Is there a gap in a weighted Fredkin chain?

Each site of an infinite chain has the states |u⟩, |d⟩, and H = Σhᵢ, where hᵢ acts on 3 consecutive sites as P₁ + P₂, with orthogonal projectors on
P₁: 2|udu⟩ − |uud⟩
P₂: 2|dud⟩ − |udd⟩
Bound Δ, the infimum of the positive spectrum over all finite defects and domain walls between zero-energy states.

All bounds are rounded outwards (lower ones down, upper ones up).

The moves conserve the count N(d). Up to period 3, the repeating patterns on which no term acts are u and d.

Upper bounds. H maps a finite defect in such patterns only to other shapes and positions of it, and any positive level among these is at least Δ (z is the Bloch phase per step, tried at ±1). A search of hundreds of defects for low levels gave these examples:
- …uuu d uuu… only hops, in steps of 1. On it 5H = 5 − 2z − 2z⁻¹. At z = 1 this is 1/5.
- …uuu dddd uuu… reaches more than 1000 shapes. Keeping 3, 10, 40, 200, 1000 of them, always adding the narrowest neighbour (widths up to 5, 6, 9, 13, 21), and minimizing ⟨H²⟩/⟨H⟩, which ignores zero modes, gives Δ ≤ 0.627, 0.347, 0.0235, 0.00483, 0.00479, the last at z = 1.

On 4 sites, h₁+h₂ splits the strings on which it acts into connected classes:
uuud uudu uduu (and 1 more with this spectrum): [[1,−2,0], [−2,5,−2], [0,−2,4]]/5, eigenvalues 0, 3/5, 7/5
uudd udud: [[2,−4], [−4,8]]/5, eigenvalues 0, 2
uddu duud dudu: [[1,0,−2], [0,1,−2], [−2,−2,8]]/5, eigenvalues 0, 1/5, 9/5

On 5 sites, h₁+h₂+h₃ has these classes:
uuuud uuudu uuduu uduuu (and 1 more with this spectrum): [[1,−2,0,0], [−2,5,−2,0], [0,−2,5,−2], [0,0,−2,4]]/5, characteristic polynomial x(x − 1)(25x² − 50x + 17), eigenvalues 0, (5 − 2√2)/5, 1, (5 + 2√2)/5
uuudd uudud uuddu uduud ududu (and 1 more with this spectrum): [[2,−4,0,0,0], [−4,9,0,−2,0], [0,0,2,0,−4], [0,−2,0,5,−2], [0,0,−4,−2,12]]/5, characteristic polynomial x(625x⁴ − 3750x³ + 7025x² − 4100x + 356), eigenvalues 0, 0.105, 0.874, 2.25, 2.77
udduu duuud duudu duduu (and 1 more with this spectrum): [[1,0,0,−2], [0,1,−2,0], [0,−2,5,−2], [−2,0,−2,8]]/5, characteristic polynomial x(x − 1)(5x² − 10x + 1), eigenvalues 0, (5 − 2√5)/5, 1, (5 + 2√5)/5

Lower bounds. Let εₘ be the least nonzero level of m consecutive terms with open ends. Terms more than 2 apart commute, so their products are ≥ 0, and ‖h‖ ≤ 1. Squaring the block and adding its translates, as Knabe did, then gives Δ ≥ (mεₘ − 2²)/(m − 2), which no length below makes positive. A semidefinite program also looks for a γ for which H² − γH splits into positive m-term pieces and positive distant products, so Δ ≥ γ.
m | largest matrix | εₘ ≥ | in the class of | unknowns in the program | γ | seconds
3 | 5 | 0.1045 | uuudd | 10 | fails (≈ −0.96) | 0.02
4 | 9 | 0.0210 | uudddu | 44 | fails (≈ −0.16) | 0.03
5 | 14 | 0.0118 | uuuuddd | 168 | fails (≈ −0.098) | 0.04
6 | 28 | 0.00164 | uuuddddu | 636 | fails (≈ −0.038) | 0.2
7 | 48 | 0.000959 | uuuuudddd | 2322 | fails (≈ −0.020) | 4
8 | 90 | 0.00007 | uuuudddddu | 8564 | fails (≈ −0.010) | 94
9 | 165 | 0.00004 | uuuuuuddddd | – | not run | 0.2

So Δ ≤ 0.00479, and none of these lower bounds is positive.